Three bosons in a tilted box with a barrier, in one dimension

Three bosons (ħ = m = 1) move in the continuum between hard walls at x = ±8, in the potential v(x) = 0.05x + χ[0, 1], where χ is 1 on its interval and 0 elsewhere. They have the softened dipolar repulsion w(r) = 1/(r² + 0.5625)^(3/2). E is the lowest level, and E′ the second level.

Bounds, including those on one-particle levels and Onsager's cost, are rounded outwards (lower ones down, upper ones up). Gaps come from the printed numbers.

The lowest one-particle levels are:
orbital | free wavenumber | energy to first order in v | certified at least
1 | (1/16)π | 0.019 + 0.123 | −0.147
2 | (1/8)π | 0.077 + 0.006 | 0.083
3 | (3/16)π | 0.173 + 0.112 | 0.265
4 | (1/4)π | 0.308 + 0.023 | 0.398
5 | (5/16)π | 0.482 + 0.092 | 0.543
Dropping w gives E ≥ −3 × 0.147 = −0.441.

Onsager: w is positive definite, so the three particles with countercharges 0.5, 0.4 and 0.1 at −5.75, −2.5 and 3.25 have energy ≥ 0, self-terms included. In place of their repulsion, v gains 0.5w(|x + 5.75|) + 0.4w(|x + 2.5|) + 0.1w(|x − 3.25|), at a cost of ½(3 + 0.5² + 0.4² + 0.1²)w(0) + 0.2w(3.25) + 0.04w(5.75) + 0.05w(9) ≤ 4.059. The new levels give E ≥ 3 × 0.286 − 4.059 = −3.201, worse than dropping w.

A preliminary trial state gives E ≤ 0.26. Bazley's inequality w ≥ P[P(w + c)⁻¹P]⁻¹P − c holds for any projection P and shift c > 0. If P keeps the orbital products with energy under the cutoff 0.26 + 3c, all others stay at or above 0.26, and a finite matrix gives the bound. Projected singly, the pairs in the orbitals (1,1,1), even or odd under exchange, would trade means for harmonic means:
pair | number | ⟨w⟩ | 1/⟨1/(w + 0.1)⟩ − 0.1
(1,1) even | 3 | 0.647 | 0.186
First order is about −0.441 + 3 × 0.647 ≈ 1.500. The cutoff 0.56 keeps 14 states and gives 0.159. The best trial state's main configurations in the first eight orbitals have these uncertified weights.
orbitals | energy | in that matrix's lowest state | in the best trial state
(1,1,3) | −2 × 0.147 + 0.265 = −0.029 | 0.1623 | 0.5795
(2,2,3) | 2 × 0.083 + 0.265 = 0.431 | 0.0067 | 0.1428
(1,2,3) | −0.147 + 0.083 + 0.265 = 0.201 | 0.0101 | 0.1262
(1,3,4) | −0.147 + 0.265 + 0.398 = 0.516 | 0.0003 | 0.0577
(1,1,2) | −2 × 0.147 + 0.083 = −0.211 | 0.2565 | 0.0195
(2,2,2) | 3 × 0.083 = 0.249 | 0.0288 | 0.0096
(1,3,5) | −0.147 + 0.265 + 0.543 = 0.661 | left out | 0.0081
all others | – | 0.5353 | 0.0566

Rayleigh–Ritz gives upper bounds, and gaps are relative to w's effect, 0.697.
c | cutoff | states | lower | upper | gap | time
0.1 | 0.56 | 14 | 0.15 | 0.33 | 26% | 30 ms
0.3 | 1.16 | 38 | 0.235 | 0.267 | 4.6% | 30 ms
0.7 | 2.36 | 114 | 0.2512 | 0.2582 | 1.0% | 30 ms
1.5 | 4.76 | 337 | 0.2551 | 0.2566 | 0.22% | 70 ms
3 | 9.26 | 928 | 0.25599 | 0.25621 | 0.032% | 0.38 s
At the fixed cutoff 4.76, c = 0.075 gives 0.2509, c = 0.75 gives 0.2544, c = 1.5 gives 0.2551 and c = 1.65 gives only the omitted states' 4.76 − 3 × 1.65 = −0.19. Altogether 0.25599 ≤ E ≤ 0.25621.

The same method encloses the other states.
state | bound without w | main orbitals and weight | lower | upper | minus E
second level | −0.211 | (1,1,4), 25% | 0.4332 | 0.4343 | [0.17699, 0.17831]
third level | −0.029 | (1,1,5), 50% | 0.53784 | 0.53827 | [0.28163, 0.28228]

Other repulsions give:
w | E | E′ − E
0.1/(r² + 0.5625)^(3/2) | [−0.26738, −0.26671] | [0.23253, 0.23390]
0.25/(r² + 0.5625)^(3/2) | [−0.0746, −0.0722] | [0.17224, 0.17560]
0.5/(r² + 0.5625)^(3/2) | [0.1413, 0.1447] | [0.0451, 0.0505]
1.5/(r² + 0.5625)^(3/2) | [0.30240, 0.30265] | [0.24492, 0.24572]